Casimir bounds for V₆ as an offset stack of two triangles

Sites 1, 6 are V⁴⁺ (s = 1/2); sites 2, 3, 4, 5 are V³⁺ (s = 1). H = Σ J Sᵢ·Sⱼ over 9 bonds (model values, cm⁻¹):
J = 40 on 1–2, 1–3, 4–6, 5–6
J = 30 on 3–4
J = 20 on 2–3, 2–4, 3–5, 4–5
Bound E₀, the lowest of its 324 energies, by splitting H into solvable pieces.

Bounds are rounded outwards (lower ones down, upper ones up). Gaps, the slack and its shares come from the printed numbers.

If H is a sum of pieces, E₀ is at least the sum of their lowest eigenvalues. S(A) sums the spins on the sites A, so S(A)² = Σ s(s+1) + 2Σ Sᵢ·Sⱼ. Two such spins of sizes a and b, coupled to c (written a ⊗ b → c), have S(A)·S(B) = [c(c+1) − a(a+1) − b(b+1)]/2. Images are under (1 6)(2 5)(3 4).

Minimizing each bond, E₀ ≥ −4×40×(1/2)×(1 + 1) − 4×20×1×(1 + 1) − 30×1×(1 + 1) = −380. That would need S₃·S(1,2,4,5) = −1 − 3×2 = −7, below its minimum −4.5.

A star is a site with some of its neighbours. A linear program shares the couplings among stars:
  5 S₃·S(1,2,4,5) ≥ −5×1×(7/2 + 1) = −22.5; likewise S₄·S(2,3,5,6)
  5 S₂·S(1,3,4) ≥ −5×1×(5/2 + 1) = −17.5; likewise S₅·S(3,4,6)
  10 S₃·S(2,4,5) ≥ −10×1×(3 + 1) = −40; likewise S₄·S(2,3,5)
  35 S₁·S(2,3) ≥ −35×(1/2)×(2 + 1) = −52.5; likewise S₆·S(4,5)
Pairs in several pieces get their full J: 35 + 5 = 40 on 1–2, 1–3; 10 + 2×5 = 20 on 2–3, 2–4; 2×10 + 2×5 = 30 on 3–4 (and pairs equivalent by symmetry). So E₀ ≥ −2×22.5 − 2×17.5 − 2×40 − 2×52.5 = −265. No weights do better: ⟨Sᵢ·Sⱼ⟩ = −1 on 1–2, 2–3, 4–5, 5–6; −0.5 on 1–3, 4–6; −1.5 on 2–4, 3–4, 3–5 obeys all such inequalities at this energy. But it makes S(2,3,4)² = 6 + 2×(−1 − 2×1.5) = −2, below its minimum 0.

Adding triangles:
  32.5 S₁·S(2,3) ≥ −32.5×(1/2)×(2 + 1) = −48.75; likewise S₆·S(4,5)
  2.5 S(1,2,3)² ≥ 2.5×(1/2)×(3/2) = 1.875; likewise S(4,5,6)²
  2.5 S₂·S(1,4) ≥ −2.5×1×(3/2 + 1) = −6.25; likewise S₅·S(3,6)
  7.5 S(2,3,4)² ≥ 0; likewise S(3,4,5)²
  2.5 S₃·S(1,5) ≥ −2.5×1×(3/2 + 1) = −6.25; likewise S₄·S(2,6)
Pairs in several pieces get their full J: 32.5 + 5 + 2.5 = 40 on 1–2, 1–3; 15 + 5 = 20 on 2–3; 15 + 2×2.5 = 20 on 2–4; 2×15 = 30 on 3–4 (and pairs equivalent by symmetry). Subtract the squares' s(s+1) terms, 5×0.75 + 55×2 = 113.75. So E₀ ≥ −2×48.75 + 2×1.875 − 2×6.25 − 2×6.25 − 113.75 = −232.5. Bicliques such as S(1,4)·S(2,3) gain nothing.

S(A)², S(B)² and S(A)·S(B) commute, so mixed pieces are solvable too, bonded or not:
  7 S₃·S(1,2,4,5) + 1.5 S(1,2,4,5)² is least at 1 ⊗ 3/2 → 1/2: 7×(−2.5) + 1.5×3.75 = −11.875 [2 images]
  4 S(1,2,3,4)² ≥ 4×(1/2)×(3/2) = 3; likewise S(3,4,5,6)²
  −3 S₂·S(3,5,6) + S(3,5,6)² is least at 1 ⊗ 3/2 → 5/2: −3×1.5 + 3.75 = −0.75 [2 images]
  25 S₁·S(2,3) + 2.5 S(2,3)² is least at 1/2 ⊗ 2 → 3/2: 25×(−1.5) + 2.5×6 = −22.5 [2 images]
  2 S₁·S₂ ≥ −2×(1/2)×(1 + 1) = −2; likewise S₅·S₆
  −13 S₁·S₄ ≥ −13×(1/2)×1 = −6.5; likewise S₃·S₆
Pairs in several pieces get their full J: 25 + 8 + 3 + 2×2 = 40 on 1–2; 25 + 8 + 7 = 40 on 1–3; 8 + 3 + 2 − 13 = 0 on 1–4; 3 − 3 = 0 on 1–5; 8 + 7 + 5 + 3 − 3 = 20 on 2–3; 8 + 7 + 3 + 2 = 20 on 2–4; 2×3 − 2×3 = 0 on 2–5; 2×8 + 2×7 = 30 on 3–4 (and pairs equivalent by symmetry). Subtract the squares' s(s+1) terms, 47×2 + 13×0.75 = 103.75. So E₀ ≥ −2×11.875 + 2×3 − 2×0.75 − 2×22.5 − 2×2 − 2×6.5 − 103.75 = −185.

Any state's mean energy bounds E₀ from above. A collinear state with 2, 3, 6 down frustrates 2–3, 4–5 and gives −30 − 6×20 + 2×20 = −110. In a coupled state Sᵢ acts as gᵢS(A) (projection theorem), with g = 1 at first. Joining A to B adds the energy K times the product S(A)·S(B), where K = Σ J gᵢgⱼ over the bonds between them:
  Align S(1,4) to 3/2: g = 1/3 for s = 1/2 and 2/3 for s = 1.
  Align S(3,6) to 3/2: g = 1/3 for s = 1/2 and 2/3 for s = 1.
  S(3,6) with S₅, 3/2 ⊗ 1 → 1/2: product (0.75 − 3.75 − 2)/2 = −2.5, K = 20×(2/3) + 40×(1/3) = 80/3, energy −200/3; g scales by (3.75 − 2.5)/0.75 = 5/3 and −2/3.
  S(1,4) with S₂, 3/2 ⊗ 1 → 1/2: product (0.75 − 3.75 − 2)/2 = −2.5, K = 40×(1/3) + 20×(2/3) = 80/3, energy −200/3; g scales by (3.75 − 2.5)/0.75 = 5/3 and −2/3.
  S(1,2,4) with S(3,5,6), 1/2 ⊗ 1/2 → 0: product (0 − 0.75 − 0.75)/2 = −0.75, K = 2×40×(5/9)×(10/9) + 2×20×(−2/3)×(10/9) + 30×(10/9)×(10/9) = 4600/81, energy −1150/27.
So E₀ ≤ −2×200/3 − 1150/27 = −4750/27, with S = 0.

method | certified E₀ | relative gap to −179.24
9 bonds | ≥ −380.00 | 112%
+ 32 stars | ≥ −265.00 | 48%
+ 4 triangles | ≥ −232.50 | 30%
+ 3 bicliques | ≥ −232.50 | 30%
12 pieces as above | ≥ −185.00 | 3.2%
SDP, ⟨O†O⟩ ≥ 0 for O linear in the spins (9 moments, <0.1 s) | ≥ −255.96 | 43%
SDP, O quadratic (60 moments, <0.1 s) | ≥ −179.71 | 0.26%
collinear | ≤ −110.00 | 39%
coupled | ≤ −175.92 | 1.9%
diagonalization (blocks ≤ 21, <0.1 s) | −179.25 to −179.24 | 0

Uncertified ⟨Sᵢ·Sⱼ⟩, averaged over images, in the ground state (coupled state in brackets): −0.869 (−0.833) on 1–2, −0.553 (−0.463) on 1–3, 0.813 (0.556) on 2–3, −1.570 (−1.667) on 2–4, −1.174 (−0.926) on 3–4. The last split's slack, −179.24 + 185 = 5.76, divides among its pieces by how far their means in that state (from unrounded correlations) exceed their minima:
piece | mean | minimum | share with images
4 S(1,2,3,4)² | 4.04 | 3 | 36%
25 S₁·S(2,3) + 2.5 S(2,3)² | −21.48 | −22.5 | 35%
−3 S₂·S(3,5,6) + S(3,5,6)² | −0.48 | −0.75 | 9%
2 S₁·S₂ | −1.74 | −2 | 9%
−13 S₁·S₄ | −6.28 | −6.5 | 8%
7 S₃·S(1,2,4,5) + 1.5 S(1,2,4,5)² | −11.808 | −11.875 | 2%
Rounding makes the shares total 99%.

Diagonalization finds S = 0 for the ground state. It puts other total spins, led by 1, above −170.25, so at least 8.99 cm⁻¹ higher.